Four spinless fermions in a tilted box with a barrier, in one dimension

Four spinless fermions (ħ = m = 1) move in the continuum between hard walls at x = ±2, in the potential v(x) = 0.2x + χ[0.75, 1.25], where χ is 1 on its interval and 0 elsewhere. They have the Rydberg-dressed repulsion w(r) = 1/[1 + r⁶]. E is the lowest level, and E′ the second level.

Bounds, including those on one-particle levels, are rounded outwards (lower ones down, upper ones up). Tabulated gaps come from the printed numbers.

The lowest one-particle levels are:
orbital | free wavenumber | energy to first order in v | certified at least
1 | (1/4)π | 0.308 + 0.125 | 0.343
2 | (1/2)π | 1.234 + 0.238 | 1.471
3 | (3/4)π | 2.776 + 0.125 | 2.956
4 | π | 4.935 + 0.045 | 4.982
5 | (5/4)π | 7.711 + 0.125 | 7.829
6 | (3/2)π | 11.103 + 0.163 | 11.276
Dropping w gives E ≥ 0.343 + 1.471 + 2.956 + 4.982 = 9.752.

A preliminary trial state gives E ≤ 11.8. Bazley's inequality w ≥ P[P(w + c)⁻¹P]⁻¹P − c holds for any projection P and shift c > 0. If P keeps the orbital products with energy under the cutoff 11.8 + 6c, all others stay at or above 11.8, and a finite matrix gives the bound. Projected singly, the pairs in the orbitals (1,2,3,4), even or odd under exchange, would trade means for harmonic means:
pair | number | ⟨w⟩ | 1/⟨1/(w + 0.1)⟩ − 0.1
(1,2) odd | 1 | 0.514 − 0.236 ≈ 0.278 | 0.102
(1,3) odd | 1 | 0.458 − 0.106 ≈ 0.352 | 0.138
(1,4) odd | 1 | 0.495 − 0.026 ≈ 0.469 | 0.190
(2,3) odd | 1 | 0.485 − 0.179 ≈ 0.306 | 0.075
(2,4) odd | 1 | 0.477 − 0.092 ≈ 0.385 | 0.115
(3,4) odd | 1 | 0.456 − 0.162 ≈ 0.294 | 0.065
First order is about 9.752 + 0.278 + 0.352 + 0.469 + 0.306 + 0.385 + 0.294 ≈ 11.836. The cutoff 12.4 keeps one state and gives 10.806. The best trial state's main configurations in the first eight orbitals have these uncertified weights.
orbitals | energy | in that matrix's lowest state | in the best trial state
(1,2,3,4) | 0.343 + 1.471 + 2.956 + 4.982 = 9.752 | 1.0000 | 0.9932
(1,2,4,5) | 0.343 + 1.471 + 4.982 + 7.829 = 14.625 | left out | 0.0052
(1,2,3,6) | 0.343 + 1.471 + 2.956 + 11.276 = 16.046 | left out | 0.0010
all others | – | under 0.0005 | 0.0006

Rayleigh–Ritz gives upper bounds, and gaps are relative to w's effect, 2.05.
c | cutoff | states | lower | upper | gap | time
0.1 | 12.4 | 1 | 10.80 | 11.84 | 51% | 30 ms
0.7 | 16 | 3 | 11.63 | 11.81 | 8.8% | 30 ms
1.5 | 20.8 | 10 | 11.770 | 11.801 | 1.5% | 30 ms
3 | 29.8 | 30 | 11.7940 | 11.7980 | 0.20% | 40 ms
5 | 41.8 | 77 | 11.7960 | 11.7978 | 0.088% | 50 ms
10 | 71.8 | 312 | 11.797483 | 11.797568 | 0.0041% | 0.11 s
20 | 131.8 | 1321 | 11.797524 | 11.797562 | 0.0019% | 1.1 s
At the fixed cutoff 71.8, c = 0.5 gives 11.797036, c = 5 gives 11.797441, c = 10 gives 11.797483 and c = 11 gives only the omitted states' 71.8 − 6 × 11 = 5.8. Altogether 11.797524 ≤ E ≤ 11.797562. Even without w, the enclosures of the orbital energies would leave a gap of 3.6×10⁻⁵.

The same method encloses the other states.
state | bound without w | main orbitals and weight | lower | upper | minus E
second level | 12.599 | (1,2,3,5), 99% | 14.821171 | 14.821211 | [3.023609, 3.023687]
third level | 14.625 | (1,2,4,5), 97% | 16.988001 | 16.988040 | [5.190439, 5.190516]

Other repulsions give:
w | E | E′ − E
0.1/[1 + r⁶] | [9.96143, 9.96148] | [2.86540, 2.86549]
0.25/[1 + r⁶] | [10.27180, 10.27185] | [2.89343, 2.89353]
0.5/[1 + r⁶] | [10.78508, 10.78514] | [2.93862, 2.93874]
1.5/[1 + r⁶] | [12.79243, 12.79258] | [3.10169, 3.10202]